Eleven quantum particles joined as a wheel with ten spokes: bounds from springs

Eleven distinguishable particles of mass 1, except that number 11 has mass 2, move in the two-dimensional continuum at zero total momentum. They are bonded along 1–2, 1–3, 1–4, 1–5, 1–6, 1–7, 1–8, 1–9, 1–10, 1–11, 2–3, 2–11, 3–4, 4–5, 5–6, 6–7, 7–8, 8–9, 9–10, 10–11, and H = Σpᵢ²/2mᵢ + Σ_bonds v(r), with ħ = 1. Bound the ground-state energy E for v = ln r and v = r⁴.

Bounds are rounded outwards (lower ones down, upper ones up), and the constants in their formulas in the safe direction. Percentages come from the printed numbers.

If the kinetic energy is at least Σap², with each p conjugate to its bond, then E is at least the sum of the lowest levels e(a) of ap² + v. The naive split divides each particle's 1/2m equally among its bonds. Any springs kr²/2 on the bonds give a split that wastes nothing: if their ground state has ⟨r²⟩ = D on a bond, then a = kD²/2 and p = Σₗ⟨rₗ·r⟩pₗ/⟨r²⟩ (optimized Hall–Post). In the tables D, a and e are rounded down in turn, and sums count each bond of a row. For k = 1 the normal modes' z = ω² solve (z² − 5z + 5)(z² − 7z + 11)(2z⁶ − 53z⁵ + 524z⁴ − 2517z³ + 6210z² − 7413z + 3300) = 0, and are 1.09, 1.38, 2.05, 2.38, 3.21, 3.62, 4.28, 4.62, 4.92, 11.0, so Σω = ΣD ≈ 18.6.
bonds | naive a | D | a
1–2, 1–10 | 1/20 + 1/6 = 13/60 | 0.87350 | 0.38150
1–3, 1–9 | 1/20 + 1/6 = 13/60 | 0.87384 | 0.38179
1–4, 1–8 | 1/20 + 1/6 = 13/60 | 0.87327 | 0.38130
1–5, 1–7 | 1/20 + 1/6 = 13/60 | 0.87307 | 0.38112
1–6 | 1/20 + 1/6 = 13/60 | 0.87303 | 0.38109
1–11 | 1/20 + 1/12 = 2/15 | 0.71642 | 0.25662
2–3, 9–10 | 1/6 + 1/6 = 1/3 | 1.03258 | 0.53311
2–11, 10–11 | 1/6 + 1/12 = 1/4 | 0.89040 | 0.39640
3–4, 8–9 | 1/6 + 1/6 = 1/3 | 1.03480 | 0.53540
4–5, 7–8 | 1/6 + 1/6 = 1/3 | 1.03494 | 0.53555
5–6, 6–7 | 1/6 + 1/6 = 1/3 | 1.03495 | 0.53556

For v = ln r, scaling gives e(a) ≥ 0.526508 + (ln a)/2. The best springs obey k ∝ 1/D, solved by iteration (0.1 s) and rounded.
bond | naive e | e at k = 1 | tuned k | D | a | e
1–2 (×2) | −0.239 | 0.0446 | 0.77 | 1.0082 | 0.3913 | 0.0573
1–3 (×2) | −0.239 | 0.0450 | 0.75 | 1.0403 | 0.4058 | 0.0755
1–4 (×2) | −0.239 | 0.0444 | 0.74 | 1.0478 | 0.4062 | 0.0760
1–5 (×2) | −0.239 | 0.0441 | 0.74 | 1.0484 | 0.4066 | 0.0765
1–6 | −0.239 | 0.0441 | 0.74 | 1.0485 | 0.4067 | 0.0766
1–11 | −0.481 | −0.1536 | 1 | 0.7765 | 0.3014 | −0.0732
2–3 (×2) | −0.023 | 0.2119 | 0.62 | 1.2586 | 0.4910 | 0.1708
2–11 (×2) | −0.167 | 0.0638 | 0.77 | 1.0109 | 0.3934 | 0.0600
3–4 (×2) | −0.023 | 0.2141 | 0.6 | 1.2882 | 0.4978 | 0.1777
4–5 (×2) | −0.023 | 0.2142 | 0.6 | 1.2922 | 0.5009 | 0.1808
5–6 (×2) | −0.023 | 0.2142 | 0.6 | 1.2925 | 0.5011 | 0.1810
Summing over bonds gives E ≥ −3.150 (naive), 2.0831 (k = 1) and 2.1146 (tuned k). Parabolas α + 1.66 kr²/2 that touch v lie above it, so envelope theory gives Σα + Σω ≤ −11.494 + 15.534 × √1.66, and E ≤ 8.521. A Gaussian with variances sD has ⟨H⟩ ≤ 3.8834/s + 10 ln s + 2.2056, so E ≤ 2.747 at s = 0.388. Write it as exp(−ρ²/4s). Any function of this hyperradius ρ sees at most −0.77668∇² + 20 ln ρ − 27.243 in 20 dimensions, the operator that reproduces those terms, so E ≤ 2.665.
Thus 2.1146 ≤ E ≤ 2.665. Relative to ⟨T⟩ = 10, the three splits fall short by 58%, 5.8% and 5.5%, and the envelope misses by 59%. Tuning the springs closes 5% of the gap left at k = 1.

For v = r⁴, scaling gives e(a) ≥ 2.34482 a^(2/3). The best springs obey k ∝ D, solved by iteration (0.1 s) and rounded.
bond | naive e | e at k = 1 | tuned k | D | a | e
1–2 (×2) | 0.845 | 1.2334 | 0.87 | 0.92690 | 0.37372 | 1.2165
1–3 (×2) | 0.845 | 1.2340 | 0.87 | 0.91652 | 0.36540 | 1.1984
1–4 (×2) | 0.845 | 1.2329 | 0.87 | 0.91472 | 0.36397 | 1.1953
1–5 (×2) | 0.845 | 1.2325 | 0.87 | 0.91431 | 0.36364 | 1.1946
1–6 | 0.845 | 1.2325 | 0.87 | 0.91424 | 0.36358 | 1.1944
1–11 | 0.611 | 0.9468 | 0.74 | 0.78739 | 0.22939 | 0.8786
2–3 (×2) | 1.127 | 1.5416 | 1 | 1.05883 | 0.56056 | 1.5941
2–11 (×2) | 0.930 | 1.2653 | 0.89 | 0.94930 | 0.40102 | 1.2751
3–4 (×2) | 1.127 | 1.5460 | 1 | 1.05595 | 0.55751 | 1.5883
4–5 (×2) | 1.127 | 1.5463 | 1 | 1.05568 | 0.55723 | 1.5878
5–6 (×2) | 1.127 | 1.5463 | 1 | 1.05564 | 0.55718 | 1.5877
Summing over bonds gives E ≥ 19.092 (naive), 26.9359 (k = 1) and 26.9486 (tuned k). Parabolas α + 2.61 kr²/2 that touch v lie below it, so envelope theory gives Σα + Σω ≥ −7.214 + 17.910 × √2.61, and E ≥ 21.720. A Gaussian with variances sD has ⟨H⟩ ≤ 4.4776/s + 151.46 s², so E ≤ 27.368 at s = 0.245. Functions of its hyperradius see at most −0.89552∇² + 0.34423 ρ⁴ in 20 dimensions, so E ≤ 27.286.
Thus 26.9486 ≤ E ≤ 27.286. Relative to the best upper bound, the three splits fall short by 30%, 1.3% and 1.2%, and the envelope misses by 20%. Tuning the springs closes 4% of the gap left at k = 1.